The best shape of cluster for the infinite-U Hubbard model on the hyperhoneycomb lattice at n = 1/2

Spin-½ electrons move on an infinite three-dimensional lattice with sites A, B, C and D in each cell, and the operators c are projected so that no site is doubly occupied. Each cell's bonds, with the far end's cell offset in brackets, are of two types:
  α (zigzag chains): A–B, C–D, B–A(1,0,0), D–C(0,1,0)
  β (between chains): B–C, D–A(0,0,1)
Each site has three bonds.

  H = −Σ_bonds t T_ij,

with T_ij = Σ_σ (c†_iσ c_jσ + h.c.) and n_i = n_i↑ + n_i↓. Here t = 1. There are n = 1/2 electrons per site, or 2 per cell, and e is the ground-state energy per site.

Which of these clusters of five sites gives the highest lower bound on e? Sites are named by position, so B100 is site B of cell (1,0,0).
  (a) A000 B000 A100 B100 C100
  (b) A000 B000 C000 A100 B100
  (c) A000 B000 C000 D000 C010
  (d) A000 B000 C000 D000 A001
  (e) A000 B000 C000 D000 A100
  (f) A001 B001 C001 D100 A101
  (g) B000 C000 D000 B010 C010

Bounds are rounded outwards (lower ones down, upper ones up), and a tiny safety margin can shift even round values. Gaps come from the printed numbers.

Averaging a ground state over the lattice's symmetries keeps its energy and gives equivalent terms equal means. All sites are equivalent. So if a cluster operator h has the same total coefficient, for each type of term, as one cell of H − μ Σ n_i, then 4e − 2μ = ⟨h⟩, which is at least the lowest level λ of h over all sectors of particle number and Sᶻ. Each bound has its own best μ, and a cluster's means refer to a mixture of the lowest states of h with the right density. A cell has four α bonds and two β bonds, so with the sites numbered as listed, equal weights are:
cluster | bonds | shape | weight of a bond (α, β) | of a site
(a) | α 12 23 34, β 45 | path | 4/3, 2 | 4/5
(b) | α 12 24 45, β 23 | tree | 4/3, 2 | 4/5
(c) | α 12 34 45, β 23 | path | 4/3, 2 | 4/5
(d) | α 12 34, β 23 45 | path | 2, 1 | 4/5
(e) | α 12 25 34, β 23 | tree | 4/3, 2 | 4/5
(f) | α 12 25, β 23 45 | tree | 2, 1 | 4/5
(g) | α 23 35, β 12 45 | path | 2, 1 | 4/5

Upper bounds come from trial states. Uncorrelated sites, filled at random, have energy 0. A Fermi sea with one fixed spin direction on each site (a net spin of 0.25 per site) gives e ≤ −0.7695. Separate rods holding 5/6 of the bonds, in matrix-product states of bond dimension 50, give e ≤ −0.6905. A gap is the distance from a lower bound to −0.7695, relative to the energy 0.7695 gained over the uncorrelated sites.

Each bound is at its best μ. N lists the particle numbers in one optimal mixture, with uncertified probabilities.
cluster | equal weights | optimized weights | gap | N | seconds
(a) | −1.0510 | −1.0180 | 32% | 2 (0.50), 3 (0.50) | 0.1
(b) | −1.0057 | −0.9592 | 25% | 2 (0.50), 3 (0.50) | 0.1
(c) | −1.0206 | −1.0001 | 30% | 2 (0.50), 3 (0.50) | 0.1
(d) | −1.0945 | −1.0774 | 40% | 2 (0.50), 3 (0.50) | <0.1
(e) | −0.9689 | −0.9553 | 24% | 2 (0.50), 3 (0.50) | <0.1
(f) | −0.9746 | −0.9580 | 24% | 2 (0.50), 3 (0.50) | 0.1
(g) | −1.0001 | −1.0001 | 30% | 2 (0.50), 3 (0.50) | <0.1

Cluster (e) is best either way. Reweighting helps (b) most, by 0.0465.

The weights of (d), at μ = 0, round to
  h = −0.85 T_12 − 3.15 T_34 − 1.15 T_23 − 0.85 T_45.
With 0, 1, 2, … electrons the lowest levels are about 0.00, −3.46, −4.309, −4.309, −3.46, 0.00. The proved minimum gives e ≥ −4.3095/4 ≥ −1.0774.

The weights of (f), at μ = 0, round to
  h = −1.8 T_12 − 2.2 T_25 − 1.38 T_23 − 0.62 T_45.
The levels are about 0.00, −3.19, −3.832, −3.832, −3.19, 0.00. The proved minimum gives e ≥ −3.8319/4 ≥ −0.9580.

For (e), at μ = 0, h is the sum over rows of the coefficient times the average of the operators.
operators | equal share | mean at equal shares (uncertified) | optimized coefficient, rounded
T_ij on α bonds, total −4:
  T_12, T_25 | 2/3 | 0.64 | −3.3
  T_34 | 1/3 | 0.78 | −0.7
The terms that leave no choice add −2 T_23.
The levels are about 0.00, −3.11, −3.821, −3.821, −3.11, 0.00. The proved minimum gives e ≥ −3.8212/4 = −0.9553. Equal weights let ⟨T_34⟩ exceed ⟨T_12⟩ by 0.14, and the optimum brings both to about 0.64.

The gap 0.1858 of (e) splits among the terms of H by the difference of their uncertified means:
term | coefficient per site | mean in the bound | in the best trial state | part of the gap
T_ij on α bonds | −1 | 0.643 | 0.507 | 0.136
T_ij on β bonds | −0.5 | 0.624 | 0.525 | 0.050

Two shapes can share H, each adding its own λ. Pairing (e) with (b) gives −0.9551, and pairing it with (a), (c), (d), (f) or (g) gains nothing at this precision.

Result: −0.9551 ≤ e ≤ −0.7695, a gap of 24%. The lower bound comes from pairing (e) with (b), by a separate certificate that is not shown.